Frustrating spins 1/2 on a square with coupled diagonals

All 4 sites have spin s = 1/2. H = Σ J Sᵢ·Sⱼ over 6 bonds:
J = 4 on 2–4
J = 1 on 1–4, 3–4
J = x on 1–2, 1–3, 2–3
As x rises from 0, bound the first point x* at which the ground state's total spin changes.

Bounds are rounded outwards (lower ones down, upper ones up), and the intercepts and slopes of the states' lines are rounded up. Percentages come from the printed bounds.

Write H = A + xB. For x ≤ 0, Lieb–Mattis applies to the sublattices {1,2,3} and {4}, of spins 3×1/2 = 3/2 and 1/2, so S = 1. Let E be the lowest energy with S = 1, and F that of the other 2 sectors. Certified diagonalization (<0.1 s) gives, at x = 0:
S | multiplets | energy ≥ | slope ⟨B⟩ ≤
0 | 2 | −3.001 | −0.749
1 | 3 | −3.138 | 0.497
2 | 1 | 1.499 | 0.751

Split B into solvable pieces, with S(…) summing spins:
  0.5 S(1,2,3)² ≥ 0.5×(1/2)×(3/2) = 0.375
Subtract the squares' s(s+1) terms, 1.5×0.75 = 1.125. So B ≥ 0.375 − 1.125 = −0.75. By Weyl, F ≥ −3.001 − 0.75x while E's state at x = 0 gives E ≤ −3.137 + 0.497x, so x* ≥ 0.136/1.247 ≥ 0.109.

E and F are concave, so they lie above their chords and below their states' lines ⟨A⟩ + x⟨B⟩. The spin holds while one of E's lines is under F's chords, and has changed once one of F's lines is under E's chords. A coarse scan first finds the spin changed at x = 0.5, so start there.
x = 0.5: E ≥ −2.914 with line −3.11 + 0.395x, and F ≥ −3.376 (S = 0) with line −2.999 − 0.749x.
  −3.137 + 0.497x minus F's chord is −0.136 at 0 and 0.4875 at 0.5, so x* ≥ 0.5×0.136/0.6235 ≥ 0.1090.
  S = 0's line from x = 0, −2.999 − 0.749x, minus E's chord is 0.139 at 0 and −0.4595 at 0.5, so x* ≤ 0.5×0.139/0.5985 ≤ 0.1162.
x = 0.113: E ≥ −3.0825 with line −3.1363 + 0.477x, and F ≥ −3.0848 (S = 0) with line −2.9999 − 0.7499x.
  −3.1363 + 0.477x minus F's chord is −0.1353 at 0 and 0.002401 at 0.113, so x* ≥ 0.113×0.1353/0.137701 ≥ 0.1110.
  −2.9999 − 0.7499x minus E's chord is 0.1381 at 0 and −0.0021387 at 0.113, so x* ≤ 0.113×0.1381/0.1402387 ≤ 0.1113.

So 0.1110 ≤ x* ≤ 0.1113. The width is 0.27% of the lower end, and Weyl's bound reached 98.2% of that end. To first order in x, S = 0 would cross at (−3.001 + 3.138)/(0.497 + 0.749) ≈ 0.110. Classical spins start to cant near 0.333. Further diagonalization finds a ground state with S = 0 at x = 0.112, 0.5, 1, 1.5, 2, 3, 5 and 10.